Certified bond orders and spin densities of two tetrahedra that share a corner in the Hubbard model

The seven sites have one orbital each, and the 12 bonds are 1–2–3–4, 5–6–7, 1–3, 1–4, 1–5, 1–6, 1–7, 2–4 and 5–7. The Hamiltonian is H = −t Σ hᵢⱼ + U Σ nᵢ↑nᵢ↓, where hᵢⱼ = Σσ (c†ᵢσ cⱼσ + h.c.) hops along a bond. Here t = 1 and U = 6, so energies are in units of t.

Consider the lowest state of this finite lattice model with five electrons and total spin S = Sᶻ = 1/2, or the equal mixture if there are several. We bound its expectation values of nine local operators X, such as h₂₃, Sᶻ₂, n₂↑n₂↓ and S₂·S₃. A bond's order is ⟨hᵢⱼ⟩/2.

Bounds are rounded outwards (lower ones down, upper ones up, after a tiny safety margin that can shift even round values). Ratios and percentages come from the printed numbers.

The one-electron levels are −3.646, −2, 1 (four times) and 1.646, so five free electrons leave an open shell, with one in the four orbitals at 1. A Lanczos vector of spin 1/2 over 735 determinants shows that the lowest doublet has ⟨H⟩ ≤ −7.2699, against −6.1824 for the best determinant found, a correlation energy of 1.0875. So that doublet's ⟨X⟩ lies between the least and greatest values over all moments that obey its ceiling on ⟨H⟩, make ⟨A†B⟩ a positive semidefinite matrix, and have ⟨A†Z⟩ = 0 for Z = Σnᵢ − 5 and the total Sᶻ − 1/2 and S⁺. Operators that lead to an impossible sector are set to annihilate the state. They are also invariant under the 72 permutations of the sites that preserve H. A and B run over 1, cᵢσ, nᵢ, nᵢ↑nᵢ↓, cᵢ↑cᵢ↓ and the spins Sᵢ and the families below, together with adjoints, spin-rotated images and i ↔ j.

level | added | moments | ⟨H⟩ ≥ | room under the ceiling | room/correlation energy | seconds for all X
1 | nᵢ↓cᵢ↑ on the 7 sites | 53 | −7.9064 | 0.6365 | 59% | 1.2
2 | Sᶻᵢcⱼ↑ + S⁻ᵢcⱼ↓ on the 12 bonds; Sᶻᵢcₖ↑ + S⁻ᵢcₖ↓ on the 9 pairs i, k two bonds apart | 154 | −7.4325 | 0.1626 | 15% | 6.2
3 | c†ᵢσ cⱼσ′ and cᵢσ cⱼσ′ on the 12 bonds; three-site density matrices, ρ ⪰ 0 on the 17 connected triples; Sᵢ×Sⱼ on the 12 bonds; nᵢcⱼ↑ on the 12 bonds | 400 | −7.3327 | 0.0628 | 5.8% | 33
4 | stationarity conditions, ⟨[H, A†B]⟩ = 0, true of any eigenstate, for A and B of the form cᵢ↑ or nᵢ↓cᵢ↑ | 402 | −7.3253 | 0.0554 | 5.1% | 35

Each end of each interval on ⟨X⟩ has its own verified certificate.

X | level 1 | level 2 | level 3 | level 4 | symmetry-averaged trial state
h₁₂ | [0.36, 0.81] | [0.577, 0.758] | [0.632, 0.735] | [0.643, 0.698] | 0.685
h₂₃ | [0.60, 1.10] | [0.68, 0.90] | [0.720, 0.852] | [0.754, 0.822] | 0.788
h₂₃ − h₁₂ | [−0.15, 0.71] | [−0.03, 0.31] | [0.013, 0.200] | [0.069, 0.174] | 0.103
Sᶻ₁ | [−0.23, 0.34] | [−0.09, 0.14] | [−0.062, 0.046] | [−0.045, 0.026] | −0.022
Sᶻ₂ | [0.027, 0.121] | [0.061, 0.098] | [0.0757, 0.0937] | [0.0791, 0.0907] | 0.0870
n₁↑n₁↓ | [−0.001, 0.188] | [0.007, 0.106] | [0.0185, 0.0807] | [0.0388, 0.0565] | 0.0458
n₂↑n₂↓ | [0.007, 0.066] | [0.018, 0.056] | [0.0245, 0.0483] | [0.0304, 0.0393] | 0.0359
S₁·S₂ | [−0.164, −0.006] | [−0.102, −0.036] | [−0.0889, −0.0521] | [−0.0815, −0.0611] | −0.0707
S₂·S₃ | [−0.24, 0.49] | [−0.202, −0.038] | [−0.162, −0.102] | [−0.156, −0.108] | −0.144

Level 3 proves that ⟨h₂₃⟩ > ⟨h₁₂⟩. No level proves that the spin density on site 1 is negative, as in the trial state. Subtracting level 4's intervals of h₂₃ and h₁₂ would give [0.056, 0.179], 1.17 times as wide as bounding the difference itself. Stationarity narrows the intervals by 20% for S₂·S₃ up to 72% for n₁↑n₁↓.

A worse trial state raises the ceiling. At level 3 the interval for h₁₂ then grows like this:

ceiling raised by | room | interval | width/√room
0 | 0.0628 | [0.632, 0.735] | 0.41
0.06 | 0.1228 | [0.593, 0.750] | 0.45
0.2 | 0.2628 | [0.505, 0.771] | 0.52
0.9 | 0.9628 | [0.122, 0.810] | 0.70

From the first row to the third, the width goes as the room to the power 0.66.